Entropy of a five-state model with exclusions on the square lattice

Each site of the infinite square lattice is in one of the states a, b, c, d, e. Nearest neighbours may not form the pairs ae, bc, bd, cd, de or ee, in either order. All allowed configurations have weight 1. Bound κ = lim Z^(1/N), where Z sums these weights on a rectangle of N sites with free boundaries. The entropy per site is ln κ.

Bounds are rounded outwards (lower ones down, upper ones up), and the gaps between them come from the printed numbers.

Let λₙ and μₙ be the growth factors of Z per row on an open strip and on a cylinder, with rows of n sites. Building Z column by column instead uses a matrix S that is symmetric, because the weights are mirror symmetric. Rayleigh's principle for S, with half of a strip as trial vector, gives κ^(n−m) ≥ λₙ/λₘ for odd m < n, and tr Sⁿ gives κⁿ ≤ μₙ for even n (Calkin–Wilf).

Each growth factor is the top eigenvalue of a transfer matrix T. Rows equivalent under spatial symmetry or exchanging b with c form one class. Entry (i, j) sums the weights of all rows of class j that can follow one of class i. Rows that are forbidden, or that nothing can follow, are left out.

Strip of 1, on a, b, d, e: T = [1 2 1 0; 1 1 0 1; 1 0 1 0; 0 2 0 0], so λ₁ = 3.
Strip of 2, on aa, ab, ad, bb, be, dd: T = [1 4 2 2 0 1; 1 3 1 1 2 0; 1 2 2 0 0 1; 1 2 0 1 2 0; 0 2 0 1 2 0; 1 0 2 0 0 1] maps (43, 34, 26, 25, 19, 16) to (297, 234, 179, 174, 131, 111), so 234/34 ≤ λ₂ ≤ 174/25. Numerically, λ₂ ≈ 6.8989. Closing it changes nothing, so μ₂ = λ₂.
Strip of 3, on aaa, aab, aad, aba, abb, abe, ada, add, bab, bac, bad, bbb, bbe, beb, bec, dad, ddd, ebe: T = [1 4 2 2 4 0 1 2 2 2 4 2 0 0 0 1 1 0; 1 3 1 2 3 2 1 1 1 1 1 1 2 0 0 0 0 0; 1 2 2 2 2 0 1 2 0 0 2 0 0 0 0 1 1 0; 1 4 2 1 2 0 0 0 2 2 4 1 0 2 2 1 0 0; 1 3 1 1 2 1 0 0 1 1 1 1 1 1 1 0 0 0; 0 2 0 0 1 0 0 0 2 2 2 1 0 2 2 0 0 0; 1 4 2 0 0 0 1 2 2 2 4 0 0 0 0 1 1 0; 1 2 2 0 0 0 1 2 0 0 2 0 0 0 0 1 1 0; 1 2 0 2 2 4 1 0 1 0 0 1 2 0 0 0 0 2; 1 2 0 2 2 4 1 0 0 1 0 0 2 0 0 0 0 2; 1 1 1 2 1 2 1 1 0 0 1 0 0 0 0 0 0 0; 1 2 0 1 2 2 0 0 1 0 0 1 2 1 0 0 0 1; 0 2 0 0 1 0 0 0 1 1 0 1 1 1 1 0 0 0; 0 0 0 2 2 4 0 0 0 0 0 1 2 0 0 0 0 2; 0 0 0 2 2 4 0 0 0 0 0 0 2 0 0 0 0 2; 1 0 2 2 0 0 1 2 0 0 0 0 0 0 0 1 1 0; 1 0 2 0 0 0 1 2 0 0 0 0 0 0 0 1 1 0; 0 0 0 0 0 0 0 0 2 2 0 1 0 2 2 0 0 0] maps (42, 31, 24, 35, 24, 19, 29, 17, 26, 24, 18, 20, 12, 16, 15, 15, 11, 11) to (681, 497, 395, 566, 392, 304, 475, 277, 419, 397, 293, 322, 199, 260, 240, 249, 179, 182), so 304/19 ≤ λ₃ ≤ 249/15. Numerically, λ₃ ≈ 16.224.
Cylinder of 3, on aaa, aab, aad, abb, add, bbb, bbe, ddd: T = [1 6 3 6 3 2 0 1; 1 5 2 4 1 1 2 0; 1 4 3 2 3 0 0 1; 1 4 1 3 0 1 2 0; 1 2 3 0 3 0 0 1; 1 3 0 3 0 1 3 0; 0 2 0 2 0 1 2 0; 1 0 3 0 3 0 0 1] maps (37, 27, 24, 20, 17, 17, 10, 13) to (489, 354, 321, 266, 227, 225, 131, 173), so 131/10 ≤ μ₃ ≤ 321/24. Numerically, μ₃ ≈ 13.225.
Cylinder of 4, on aaaa, aaab, aaad, aabb, aadd, abab, abac, abad, abbb, abeb, abec, adad, addd, bbbb, bbbe, bebe, bece, dddd: T = [1 8 4 8 4 4 4 8 8 0 0 2 4 2 0 0 0 1; 1 7 3 6 2 3 3 5 5 2 2 1 1 1 2 0 0 0; 1 6 4 4 4 2 2 6 2 0 0 2 4 0 0 0 0 1; 1 6 2 5 1 2 2 2 4 2 2 0 0 1 2 0 0 0; 1 4 4 2 4 0 0 4 0 0 0 2 4 0 0 0 0 1; 1 6 2 4 0 3 2 4 4 4 4 1 0 1 2 2 2 0; 1 6 2 4 0 2 3 4 2 4 4 1 0 0 2 2 2 0; 1 5 3 2 2 2 2 5 1 2 2 1 1 0 0 0 0 0; 1 5 1 4 0 2 1 1 4 3 2 0 0 1 3 1 1 0; 0 2 0 2 0 2 2 2 3 4 4 0 0 1 2 2 2 0; 0 2 0 2 0 2 2 2 2 4 4 0 0 0 2 2 2 0; 1 4 4 0 4 2 2 4 0 0 0 2 4 0 0 0 0 1; 1 2 4 0 4 0 0 2 0 0 0 2 4 0 0 0 0 1; 1 4 0 4 0 2 0 0 4 4 0 0 0 1 4 2 0 0; 0 2 0 2 0 1 1 0 3 2 2 0 0 1 3 1 1 0; 0 0 0 0 0 2 2 0 2 4 4 0 0 1 2 2 2 0; 0 0 0 0 0 2 2 0 2 4 4 0 0 0 2 2 2 0; 1 0 4 0 4 0 0 0 0 0 0 2 4 0 0 0 0 1] maps (53, 40, 35, 30, 23, 36, 33, 27, 26, 21, 19, 25, 17, 21, 14, 14, 13, 13) to (1718, 1307, 1128, 961, 744, 1157, 1081, 885, 835, 673, 626, 822, 550, 698, 457, 453, 432, 416), so 416/13 ≤ μ₄ ≤ 698/21. Numerically, μ₄ ≈ 32.455.

Each eigenvalue lies between a Rayleigh quotient and the largest ratio (Tv)ᵢ/vᵢ of a positive vector (Collatz–Wielandt), and what follows uses those enclosures unrounded, or the exact values. The table takes the best m, and gives the least gap so far in ln κ over the entropy, Δ ≈ 0.859 per site. The times at n = 3 and 5 include finding μₙ.
n | m | κ ≥ | κ ≤ | gap/Δ | time
2 | 1 | 2.2996 | 2.6266 | 15% | <0.01 s
3 | 1 | 2.3255 | – | 14% | 0.01 s
4 | 3 | 2.3576 | 2.3869 | 1.4% | 0.02 s
5 | 3 | 2.3585 | – | 1.4% | 0.06 s
6 | 5 | 2.3599 | 2.3648 | 0.24% | 0.5 s
7 | 5 | 2.3600 | – | 0.24% | 0.5 s
8 | 7 | 2.36022 | 2.36126 | 0.051% | 18 s

Parity matters here: μ₅^(1/5) = 2.3586 is below κ. The trial vector may also weight the states a, b, c, d, e along each side of the strip: (8, 6, 6, 5, 5) lifts √(λ₃/λ₁) from 2.3255 to 2.3586, and (10, 8, 8, 7, 6) lifts √(λ₅/λ₃) from 2.35851 to 2.36027.

Altogether 2.36027 ≤ κ ≤ 2.36126, so 0.85877 ≤ ln κ ≤ 0.85920. With activities exp(∓0.05) for state a, μ₈ gives κ ≤ 2.29981 and κ ≤ 2.42646. By convexity, with κ ≥ 2.36027, its share ρ of the sites obeys 0.518 ≤ ρ ≤ 0.554.